Casimir bounds for spins 5/2 on a polyhedron of 12 triangles and 1 quadrilateral

All 9 sites have spin s = 5/2. H = Σ J Sᵢ·Sⱼ over 20 bonds:
J = 1 on the path 1–2–…–9, 1–3, 1–4, 2–4, 2–5, 3–5, 3–7, 4–9, 5–7, 5–9, 6–8, 6–9, 7–9
Bound E₀, the lowest of its 1.0×10⁷ energies, by splitting H into solvable pieces.

Bounds are rounded outwards (lower ones down, upper ones up). Gaps, the slack and its shares come from the printed numbers.

If H is a sum of pieces, E₀ is at least the sum of their lowest eigenvalues. S(A) sums the spins on the sites A, so S(A)² = Σ s(s+1) + 2Σ Sᵢ·Sⱼ. Two such spins of sizes a and b, coupled to c (written a ⊗ b → c), have S(A)·S(B) = [c(c+1) − a(a+1) − b(b+1)]/2. Images are under the 4 symmetries generated by (3 4)(7 9) and (1 8)(2 6)(3 7)(4 9).

Minimizing each bond, E₀ ≥ −20×(5/2)×(5/2 + 1) = −175. That would need S₅·S(2,3,4,6,7,9) = −6×8.75 = −52.5, below its minimum −40.

A star is a site with some of its neighbours. A linear program shares the couplings among stars:
  0.5 S₅·S(2,3,4,6,7,9) ≥ −0.5×(5/2)×(15 + 1) = −20
  0.5 S₃·S(1,2,4,5,7) ≥ −0.5×(5/2)×(25/2 + 1) = −16.875; likewise S₄·S(1,2,3,5,9), S₇·S(3,5,6,8,9) and S₉·S(4…8)
  0.5 S₂·S(1,3,4,5) ≥ −0.5×(5/2)×(10 + 1) = −13.75; likewise S₆·S(5,7,8,9)
  0.5 S₁·S(2,3,4) ≥ −0.5×(5/2)×(15/2 + 1) = −10.625; likewise S₈·S(6,7,9)
Pairs in several pieces get their full J: 2×0.5 = 1 on 1–2, 1–3, 2–3, 2–5, 3–4, 3–5, 3–7 (and pairs equivalent by symmetry). So E₀ ≥ −20 − 4×16.875 − 2×13.75 − 2×10.625 = −136.25. No weights do better: ⟨Sᵢ·Sⱼ⟩ = −8.75 on 1–2, 6–8; −6.25 on 1–3, 1–4, 2–3, 2–4, 2–5, 3–4, 5–6, 6–7, 6–9, 7–8, 7–9, 8–9; −6.875 on 3–5, 4–5, 5–7, 5–9; −8.125 on 3–7, 4–9 obeys all such inequalities at this energy. But it makes S(1,2,3,4)² = 35 + 2×(−8.75 − 5×6.25) = −45, below its minimum 0.

Adding triangles and tetrahedra:
  0.5 S(1,2,3,4)² ≥ 0; likewise S(6,7,8,9)²
  0.5 S(3,5,7)² ≥ 0.5×(1/2)×(3/2) = 0.375; likewise S(4,5,9)²
  S₅·S(2,6) ≥ −(5/2)×(5 + 1) = −15
Subtract the squares' s(s+1) terms, 7×8.75 = 61.25. So E₀ ≥ 2×0.375 − 15 − 61.25 = −75.5. Bicliques such as S(1,5)·S(2,3,4) gain nothing.

S(A)², S(B)² and S(A)·S(B) commute, so mixed pieces are solvable too, bonded or not:
  −0.272 S₅·S(1,3,4,7,8,9) + 0.114 S(1,3,4,7,8,9)² is least at 5/2 ⊗ 2 → 9/2: −0.272×5 + 0.114×6 = −0.676
  0.728 S₅·S(2,3,4,6,7,9) + 0.114 S(2,3,4,6,7,9)² is least at 5/2 ⊗ 7 → 9/2: 0.728×(−20) + 0.114×56 = −8.176
  0.272 S₃·S(1,2,4,5,7) + 0.068 S(1,2,4,5,7)² is least at 5/2 ⊗ 9/2 → 2: 0.272×(−13.75) + 0.068×24.75 = −2.057 [4 images]
  −0.364 S₃·S(6,8,9) + 0.182 S(6,8,9)² is least at 5/2 ⊗ 5/2 → 5: −0.364×6.25 + 0.182×8.75 = −0.6825 [4 images]
  −0.228 S₁·S₈ ≥ −0.228×(5/2)×(5/2) = −1.425
  −0.228 S₂·S₆ ≥ −0.228×(5/2)×(5/2) = −1.425
Pairs in several pieces get their full J: 2×0.364 + 2×0.136 = 1 on 1–2; 0.364 + 0.272 + 0.228 + 0.136 = 1 on 1–3, 2–3; 2×0.136 − 0.272 = 0 on 1–5; 0.228 + 0.136 − 0.364 = 0 on 1–7, 2–7; 0.228 − 0.228 = 0 on 1–8, 2–6; 0.728 + 2×0.136 = 1 on 2–5; 2×0.272 + 2×0.228 = 1 on 3–4, 3–7; 0.728 + 0.272 + 2×0.136 − 0.272 = 1 on 3–5; 2×0.228 + 2×0.136 − 2×0.364 = 0 on 3–9 (and pairs equivalent by symmetry). Subtract the squares' s(s+1) terms, 4.912×8.75 = 42.98. So E₀ ≥ −0.676 − 8.176 − 4×2.057 − 4×0.6825 − 1.425 − 1.425 − 42.98 = −65.64.

Any state's mean energy bounds E₀ from above. A collinear state with 2, 4, 6, 7 down frustrates 1–3, 2–4, 3–5, 5–9, 6–7, 8–9 and gives −14×6.25 + 6×6.25 = −50. In a coupled state Sᵢ acts as gᵢS(A) (projection theorem), with g = 1 at first. Joining A to B adds the energy K times the product S(A)·S(B), where K = Σ J gᵢgⱼ over the bonds between them:
  Align S(3,9) to 5: g = 1/2.
  Align S(4,7) to 5: g = 1/2.
  Align S(5,8) to 5: g = 1/2.
  S(3,9) with S(4,7), 5 ⊗ 5 → 2: product (6 − 30 − 30)/2 = −27, K = 4×1×(1/2)×(1/2) = 1, energy −27; g scales by 1/2 and 1/2.
  S(5,8) with S₆, 5 ⊗ 5/2 → 5/2: product (8.75 − 30 − 8.75)/2 = −15, K = 2×1×(1/2) = 1, energy −15; g scales by (30 − 15)/8.75 = 12/7 and −5/7.
  S₂ with S(3,4,7,9), 5/2 ⊗ 2 → 9/2: product (24.75 − 8.75 − 6)/2 = 5, K = 2×1×(1/4) = 0.5, energy 2.5; g scales by (8.75 + 5)/24.75 = 5/9 and 4/9.
  S₁ with S(5,6,8), 5/2 ⊗ 5/2 → 5: product (30 − 8.75 − 8.75)/2 = 6.25, K = 0, energy 0; g scales by 1/2 and 1/2.
  S(1,5,6,8) with S(2,3,4,7,9), 5 ⊗ 9/2 → 1/2: product (0.75 − 30 − 24.75)/2 = −27, K = 1×(1/2)×(5/9) + 2×1×(1/9)×(1/2) + 1×(3/7)×(5/9) + 6×1×(1/9)×(3/7) + 2×1×(−5/14)×(1/9) = 5/6, energy −22.5.
So E₀ ≤ −27 − 15 + 2.5 − 22.5 = −62, with S = 1/2.

method | certified E₀ | relative gap to −63.228
20 bonds | ≥ −175.000 | 177%
+ 191 stars | ≥ −136.250 | 115%
+ 20 triangles and tetrahedra | ≥ −75.500 | 19%
+ 41 bicliques | ≥ −75.500 | 19%
12 pieces as above | ≥ −65.640 | 3.8%
best mixed pieces found (0.1 s) | ≥ −65.501 | 3.6%
SDP, ⟨O†O⟩ ≥ 0 for O linear in the spins (14 moments, <0.1 s) | ≥ −74.376 | 18%
SDP, O quadratic (216 moments, 0.1 s) | ≥ −64.099 | 1.4%
collinear | ≤ −50.000 | 21%
coupled | ≤ −62.000 | 1.9%
matrix-product state (80 multiplets kept, S = 1/2, 2 s) | ≤ −63.228 | 0

Uncertified ⟨Sᵢ·Sⱼ⟩, averaged over images, in the matrix-product state (coupled state in brackets): −7.51 (−7.50) on 1–2, −1.65 (−1.39) on 1–3, 1.05 (1.16) on 2–3, −6.93 (−6.96) on 2–5, −6.35 (−6.75) on 3–4, −1.42 (−1.29) on 3–5, −6.80 (−6.75) on 3–7. The last split's slack, −63.228 + 65.64 = 2.412, divides among its pieces by how far their means in that state (from unrounded correlations) exceed their minima:
piece | mean | minimum | share with images
−0.364 S₃·S(6,8,9) + 0.182 S(6,8,9)² | −0.42 | −0.6825 | 44%
0.272 S₃·S(1,2,4,5,7) + 0.068 S(1,2,4,5,7)² | −1.92 | −2.057 | 23%
−0.272 S₅·S(1,3,4,7,8,9) + 0.114 S(1,3,4,7,8,9)² | −0.29 | −0.676 | 16%
−0.228 S₁·S₈ | −1.25 | −1.425 | 7%
−0.228 S₂·S₆ | −1.27 | −1.425 | 6%
0.728 S₅·S(2,3,4,6,7,9) + 0.114 S(2,3,4,6,7,9)² | −8.086 | −8.176 | 4%